Two spin-½ fermions on a ring with a barrier

Two spin-½ fermions (ħ = m = 1) move in the continuum on a ring of circumference 10, with −5 ≤ x ≤ 5, in the potential v(x) = 0.2χ[−0.25, 0.25], where χ is 1 on its interval and 0 elsewhere. They have the softened dipolar repulsion w(r) = 2/(r² + 1)^(3/2) along the chord r = (10/π)|sin(πΔx/10)|. E is the lowest singlet without flux. What does a flux Φ of half a quantum do?

Bounds, including those on w and one-particle levels, are rounded outwards (lower ones down, upper ones up). Tabulated gaps come from the printed numbers.

The lowest one-particle levels are:
Φ | orbital | free wavenumber | energy to first order in v | certified at least
0 | 1 | 0 | 0 + 0.010 | 0.008
0 | 2, 3 | ±(1/5)π | 0.197 + 0.010 ± 0.010 | 0.197, 0.216
0 | 4, 5 | ±(2/5)π | 0.790 + 0.010 ± 0.009 | 0.790, 0.809
½ | 1, 2 | ±(1/10)π | 0.049 + 0.010 ± 0.010 | 0.049, 0.067
Dropping w gives E ≥ 2 × 0.008 = 0.016, and w ≥ w(10/π) ≥ 0.053 raises that to 0.069.

A preliminary trial state gives E ≤ 0.22. Bazley's inequality w ≥ P[P(w + c)⁻¹P]⁻¹P − c holds for any projection P and shift c > 0. If P keeps the orbital products with energy under the cutoff 0.22 + c, all others stay at or above 0.22, and a finite matrix gives the bound. For the orbitals (1,1) alone, ⟨w⟩ ≈ 0.423 would become 1/3.066 − 0.15 ≈ 0.176 at c = 0.15. The cutoff 0.37 keeps (1,1), (1,2) and (1,3), where 1/(w + 0.15) ≈ [[3.066, 0, −0.194], [0, 1.956, 0], [−0.194, 0, 2.033]]. From unrounded entries and orbital energies, H becomes [[0.195, 0, 0.031], [0, 0.567, 0], [0.031, 0, 0.571]], which gives 0.192. The final trial state's main configurations in the first eight orbitals have these uncertified weights.
orbitals | energy | in that matrix's lowest state | in the final trial state
(1,1) | 2 × 0.008 = 0.016 | 0.9932 | 0.7900
(2,2) | 2 × 0.197 = 0.394 | left out | 0.1151
(3,3) | 2 × 0.216 = 0.432 | left out | 0.0871
(1,3) | 0.008 + 0.216 = 0.224 | 0.0068 | 0.0069
(4,4) | 2 × 0.790 = 1.580 | left out | 0.0004
(5,5) | 2 × 0.809 = 1.618 | left out | 0.0004
all others | – | under 0.0005 | 0.0001

Rayleigh–Ritz gives upper bounds, and gaps are relative to w's effect, 0.194.
c | cutoff | states | lower | upper | gap | time
0.15 | 0.37 | 3 | 0.19 | 0.44 | 129% | 20 ms
0.7 | 0.92 | 8 | 0.2089 | 0.2118 | 1.5% | 20 ms
3 | 3.22 | 27 | 0.21014 | 0.21031 | 0.088% | 20 ms
10 | 10.22 | 86 | 0.2101772 | 0.2101787 | 0.00077% | 30 ms
So 0.2101772 ≤ E ≤ 0.2101787. Even without w, the enclosures of the orbital energies would leave a gap of 7.5×10⁻⁷. The trial state has ⟨w⟩ ≈ 0.110 and largest natural occupations 1.590, 0.230, 0.178, 0.001.

The same method encloses the other states.
state | bound without w | main orbitals and weight | lower | upper | minus E
lowest triplet at Φ = 0 | 0.205 | (1,2), 99% | 0.3074431 | 0.3074520 | [0.0972644, 0.0972748]
lowest singlet at Φ = ½ | 0.098 | (1,1), 43% | 0.2984865 | 0.2984876 | [0.0883078, 0.0883104]
lowest triplet at Φ = ½ | 0.116 | (1,2), 99% | 0.2197249 | 0.2197347 | [0.0095462, 0.0095575]
The flux raises the ground state by between 0.0095462 and 0.0095575. The ground state is a singlet at Φ = 0 and a triplet at Φ = ½.

Other repulsions give:
w | ground state at Φ = 0 | at Φ = ½ | shift
0.2/(r² + 1)^(3/2) | singlet [0.05477, 0.05478] | triplet [0.12845, 0.12846] | [0.07367, 0.07369]
0.5/(r² + 1)^(3/2) | singlet [0.09675, 0.09676] | triplet [0.14494, 0.14495] | [0.04818, 0.04820]
1/(r² + 1)^(3/2) | singlet [0.14517, 0.14519] | triplet [0.17110, 0.17111] | [0.02591, 0.02594]
3/(r² + 1)^(3/2) | singlet [0.26062, 0.26063] | triplet [0.26487, 0.26488] | [0.00424, 0.00426]